Freezing one spin at a time: a lower bound for 6-aminofulvene in the Hubbard model

The molecule is C₆H₇N, with the SMILES NC=C1C=CC=C1. Its seven heavy atoms, numbered in that order, have one π orbital each, and the seven bonds are 1–2–…–7 and 3–7. The Hamiltonian is H = −t Σ hᵢⱼ + Σ εᵢnᵢ + U Σ nᵢ↑nᵢ↓, where hᵢⱼ = Σσ (c†ᵢσ cⱼσ + h.c.) hops along a bond. Here t = 1 and U = 4, so energies are in units of t. The site energy εᵢ is −3.5 on nitrogen 1, and 0 elsewhere.

We bound E₀, the lowest energy of this finite lattice model with eight π electrons, from below using only 7×7 matrices.

Bounds are rounded outwards (lower ones down, upper ones up), unless marked “about”. Gaps and percentages come from the printed numbers.

The Hückel levels are −3.788, −2.083, −0.918, −0.618, 0.402, 1.618 and 1.887, so eight free electrons close a shell below a gap of 1.020. Minimizing the one-body part and the interaction separately gives about −10.81. From above, the best determinant found, which breaks spin symmetry with |n↑ − n↓| up to 0.84, gives −5.742 and a Lanczos vector of spin 0 over 1225 determinants gives E₀ ≤ −6.648, a correlation energy of 0.906.

Every multiplet has a state with four electrons of each spin. Write H = H↑ + H↓, where H↑ has the up spins' one-body terms and half of the interaction. The down electrons don't move in H↑ (a Falicov–Kimball model), so its minimum is found by freezing them on four atoms, raising those by 2, and filling the lowest four levels. H↓ has the same minimum. There are 35 patterns, in 21 symmetry classes, and all were bounded in interval arithmetic in <0.01 s. These are the lowest eight and the highest two. A bond is cut if just one of its ends holds a frozen electron.

frozen on | equivalent patterns | bonds cut | moving electrons there | energy ≥
{2, 3, 4, 6} | 2 | 5 | 1.36 | −4.2189
{2, 3, 4, 7} | 1 | 3 | 1.34 | −4.1645
{2, 4, 5, 6} | 2 | 4 | 1.38 | −4.1382
{2, 4, 5, 7} | 2 | 6 | 1.41 | −4.1220
{2, 3, 5, 6} | 1 | 5 | 1.43 | −4.0957
{2, 3, 4, 5} | 2 | 3 | 1.39 | −4.0497
{3, 4, 5, 6} | 2 | 3 | 1.31 | −3.9979
{3, 4, 5, 7} | 2 | 3 | 1.30 | −3.8831
{1, 3, 4, 5} | 2 | 4 | 1.66 | −2.9336
{1, 4, 5, 6} | 2 | 3 | 1.98 | −2.8415

With {2, 3, 4, 6} frozen, the filled levels are −3.682, −1.139, −0.321 and 0.923, and the next is 2.176. Before rounding, the filled levels add up to the table's first energy, so E₀ ≥ 2×(−4.2189) = −8.4378. That closes 57% of the distance from −10.81 to the upper bound and leaves 198% of the correlation energy.

Nothing yet makes the frozen and the moving electrons share one density, as the two spins do at Sᶻ = 0 in any multiplet. Adding Σ wᵢ(nᵢ↑ − nᵢ↓) to H↑ and subtracting it from H↓ leaves H unchanged, and keeps the halves mirror images. A moving electron now pays wᵢ and a frozen one −wᵢ. The table gives mean densities per spin and atom for the pattern above, each rounded on its own, and tuned values of w, with w₁ = 0.

equivalent atoms | frozen | moving | trial state | w
1 | 0 | 0.98 | 0.95 | 0
2 | 1 | 0.26 | 0.49 | −0.79
3 | 1 | 0.51 | 0.51 | −0.62
4, 7 | 1/2 | 0.58 | 0.51 | −0.62
5, 6 | 1/2 | 0.54 | 0.51 | −0.64

lowest patterns now | bonds cut | filled levels' sum ≥ | Σw over the pattern | energy ≥
{1, 2, 4, 6} | 5 | −5.5526 | −2.05 | −3.5026
{1, 3, 4, 6} | 6 | −5.3823 | −1.88 | −3.5023
{1, 2, 4, 7} | 5 | −5.5308 | −2.03 | −3.5008
{3, 4, 5, 6} | 3 | −6.0182 | −2.52 | −3.4982
{2, 3, 4, 6} | 5 | −6.1619 | −2.67 | −3.4919
{2, 3, 4, 7} | 3 | −6.1101 | −2.65 | −3.4601

So E₀ ≥ 2×(−3.5026) = −7.0052, and the gap shrinks by 80%, to 39% of the correlation energy. For other electron numbers N the same steps give:

U | N | a lowest pattern at w = 0 | bonds cut | E₀ ≥ | with tuned w | E₀ ≤ (determinant)
4 | 6 | {2, 4, 7} | 6 | −11.757 | −9.123 | −7.956
4 | 10 | {3, 4, 5, 6, 7} | 1 | −1.710 | −0.460 | 0.605